The best shape of cluster for the Kondo–Heisenberg model on the square lattice at n = 1

Spin-½ electrons move on an infinite two-dimensional lattice. Each site i also has a localized spin ½, labelled i′. The bond vectors, in the lattice basis, are (1,0), (0,1). Each site has four bonds.

  H = Σ_bonds [−t T_ij + J′ S_i′·S_j′] + Σ_sites J_K S_i·S_i′,

with T_ij = Σ_σ (c†_iσ c_jσ + h.c.) and S_i the spin at i. Here t = 1, J′ = 0.5 and J_K = −8. There is n = 1 electron per site, and e is the ground-state energy per site.

Which of these clusters of four sites gives the highest lower bound on e? Sites are named by position, so 10 is the site at (1,0).
  (a) 01 02 10 11
  (b) 00 01 02 11
  (c) 00 01 10 11

Bounds are rounded outwards (lower ones down, upper ones up), and a tiny safety margin can shift even round values. Gaps come from the printed numbers.

Averaging a ground state over the lattice's symmetries keeps its energy and gives equivalent terms equal means. So if a cluster operator h has the same total coefficient, for each type of term, as one cell of H, then e = ⟨h⟩, which is at least the lowest level λ of h over all sectors of particle number and Sᶻ. Particle–hole symmetry makes a chemical potential unnecessary. A cluster's means refer to the lowest state of h, or to a mixture if there are several. A cell has two bonds, so with the sites numbered as listed, equal weights are:
cluster | bonds | shape | weight of a bond | of a site
(a) | 12 14 34 | path | 2/3 | 1/4
(b) | 12 23 24 | star | 2/3 | 1/4
(c) | 12 13 24 34 | 4-ring | 1/2 | 1/4

Upper bounds come from trial states. Uncorrelated sites, filled at random so as to minimize just the on-site terms, have energy −2. A Fermi sea among frozen local spins (hardly any net spin) gives e ≤ −2.9812. Separate strips holding 4/5 of the bonds, in matrix-product states of bond dimension 50, give e ≤ −2.8008. A gap is the distance from a lower bound to −2.9812, relative to the energy −2 + 2.9812 = 0.9812 gained over the uncorrelated sites.

N lists the particle numbers in one optimal mixture, with uncertified probabilities.
cluster | equal weights | optimized weights | gap | N | seconds
(a) | −4.3115 | −4.0890 | 113% | 4 | 0.2
(b) | −3.9398 | −3.6303 | 66% | 2 (0.005), 3 (0.026), 4 (0.937), 5 (0.026), 6 (0.006) | 0.2
(c) | −3.7138 | −3.7138 | 75% | 4 | 0.1

Cluster (b) is best after optimization, while with equal weights (c) is best. More bonds do not settle it: (c) has 4, against 3 in (b). Reweighting helps (b) most, by 0.3095.

The weights of (a) round to
  h = −0.99(T_12 + T_34)/2 − 1.01 T_14 − 7.48(S_1·S_1′ + S_4·S_4′)/2 − 0.52(S_2·S_2′ + S_3·S_3′)/2 + 0.51(S_1′·S_2′ + S_3′·S_4′)/2 + 0.49 S_1′·S_4′.
With 0, 1, 2, … electrons the lowest levels are about −0.50, −2.29, −3.67, −3.88, −4.089, −3.88, −3.67, −2.29, −0.50. The proved minimum gives e ≥ −4.0891. A separate certificate, not shown, has less rounded coefficients, and its own minimum over all particle numbers gives −4.0890.

For (b), h is the sum over rows of the coefficient times the average of the operators.
operators | equal share | mean at equal shares (uncertified) | optimized coefficient, rounded
S_i·S_i′, total −8:
  S_1·S_1′, S_3·S_3′, S_4·S_4′ | 3/4 | 0.20 | 0
  S_2·S_2′ | 1/4 | 0.12 | −8
The terms that leave no choice add −2(T_12 + T_23 + T_24)/3 + (S_1′·S_2′ + S_2′·S_3′ + S_2′·S_4′)/3.
The levels are about −0.42, −2.94, −3.630, −3.630, −3.630, −3.630, −3.630, −2.94, −0.42. The proved minimum gives e ≥ −3.6303. Equal weights let ⟨S_1·S_1′⟩ exceed ⟨S_2·S_2′⟩ by 0.08, and the optimum brings both to about 0.17.

The gap 0.6491 of (b) splits among the terms of H by the difference of their uncertified means:
term | coefficient per site | mean in the bound | in the best trial state | part of the gap
T_ij | −2 | 0.9623 | 0.5851 | 0.7544
S_i·S_i′ | −8 | 0.1679 | 0.1951 | −0.2176
S_i′·S_j′ | 1 | −0.3623 | −0.2500 | 0.1123

Two shapes can share H, each adding its own λ. Pairing (b) with (c) gives −3.6296, and pairing it with (a) gains nothing at this precision.

Result: −3.6296 ≤ e ≤ −2.9812, a gap of 66%. The lower bound comes from pairing (b) with (c), by a separate certificate that is not shown.

With J_K and J′ set to zero, the optimized bounds become (a) −2.8285, (b) −2.3095 and (c) −2.0001, so now (c) is best.